Quenched free energy of a disordered helix–coil chain

In this Zimm–Bragg model each unit of an infinite polymer is coil or helix. A step adds a unit, with weight u if coil or v if helix, times x unless it is the first unit of a helix. Steps are independently of type A with (u, v) = (1, 5) or B with (u, v) = (5, 1), equally likely, and x = 3 throughout. Bound γ = lim ⟨ln Z⟩/N = −βf per step.

Bounds are rounded outwards (lower ones down, upper ones up), as are the least and greatest ratios below. Gaps come from the printed numbers.

The state is the last unit, coil or helix. From the old state (row) to the new (column), the transfer matrices are A = [3 5; 3 15] and B = [15 1; 15 3].

By Jensen, averaging Z itself bounds γ from above: (1/2)A + (1/2)B = [9 3; 9 9] has the characteristic polynomial λ² − 18λ + 54 and top eigenvalue 9 + 3√3 ≈ 14.1962, so γ ≤ 2.6530. Multiplying each type's matrix by some c > 0 only adds ⟨ln c⟩ to γ, but can improve this annealed bound (Morita). Here that gains nothing. Such weights on runs of 2, 3 and 4 steps give 2.64608, 2.6459197 and 2.6459158. From below, ln Z is convex in the entries' logarithms, so each entry may be replaced by its geometric mean: [6.7082 2.2361; 6.7082 6.7082] has eigenvalue 10.5812, and γ ≥ 2.3590.

End the product of matrices with the column e = (1, 2), which doesn't change γ. A step M after the k steps W multiplies Z by a weighted mean of the ratios of WMe's components to We's, whatever came earlier. So the mean logarithms of the least and greatest ratio bound γ.
k = 0: Ae = (13, 33): 13 to 33/2; Be = (17, 21): 21/2 to 17. So (1/2) ln 13 + (1/2) ln(21/2) ≤ γ ≤ (1/2) ln(33/2) + (1/2) ln 17, or 2.458 ≤ γ ≤ 2.819.
k = 1: AAe = (204, 534): 204/13 to 178/11; ABe = (156, 366): 122/11 to 12; BAe = (228, 294): 228/17 to 14; BBe = (276, 318): 106/7 to 276/17. So (1/4) ln(204/13) + (1/4) ln(122/11) + (1/4) ln(228/17) + (1/4) ln(106/7) ≤ γ ≤ (1/4) ln(178/11) + (1/4) ln 12 + (1/4) ln 14 + (1/4) ln(276/17), or 2.618 ≤ γ ≤ 2.674.
k = 2: AAAe = (3282, 8622): 547/34 to 1437/89; AABe = (2298, 5958): 993/89 to 383/34; ABAe = (2154, 5094): 359/26 to 849/61; ABBe = (2418, 5598): 933/61 to 31/2; BAAe = (3594, 4662): 599/38 to 111/7; BABe = (2706, 3438): 573/49 to 451/38; BBAe = (3714, 4302): 619/46 to 717/53; BBBe = (4458, 5094): 849/53 to 743/46. So 2.6416 ≤ γ ≤ 2.6503.
k = 3: AAAAe = (52956, 139176): 16.135 to 16.142; AAABe = (36684, 96264): 11.164 to 11.178; AABAe = (31932, 82872): 13.895 to 13.910; AABBe = (35244, 91224): 15.311 to 15.337; ABAAe = (34092, 80712): 15.827 to 15.845; ABABe = (25308, 59688): 11.717 to 11.750; ABBAe = (32652, 75672): 13.503 to 13.518; ABBBe = (38844, 89784): 16.038 to 498/31; BAAAe = (57852, 75096): 16.096 to 596/37; BAABe = (40428, 52344): 11.227 to 11.249; BABAe = (37404, 47592): 13.822 to 13.843; BABBe = (41868, 53064): 15.434 to 15.473; BBAAe = (58572, 67896): 15.770 to 15.783; BBABe = (44028, 50904): 11.832 to 11.855; BBBAe = (60012, 68616): 13.461 to 13.470; BBBBe = (71964, 82152): 16.127 to 16.143. The unrounded ratios give 2.6452 ≤ γ ≤ 2.6466.

Gaps are relative to the plain annealed bound's excess over the last row's midpoint, 0.0071.
k | sequences | γ ≥ | γ ≤ | gap | time
3 | 16 | 2.6452 | 2.6466 | 20% | <0.01 s
4 | 32 | 2.64581 | 2.64602 | 3.0% | <0.01 s
5 | 64 | 2.645899 | 2.645932 | 0.46% | <0.01 s
6 | 128 | 2.6459131 | 2.6459181 | 0.070% | <0.01 s
7 | 256 | 2.64591522 | 2.64591599 | 0.011% | <0.01 s

The periodic chain AB = [120 18; 270 48] grows at 2.5452 per step, below γ. Long pure stretches, with eigenvalues 9 + √51 and 9 + √51, give 2.7814, above γ.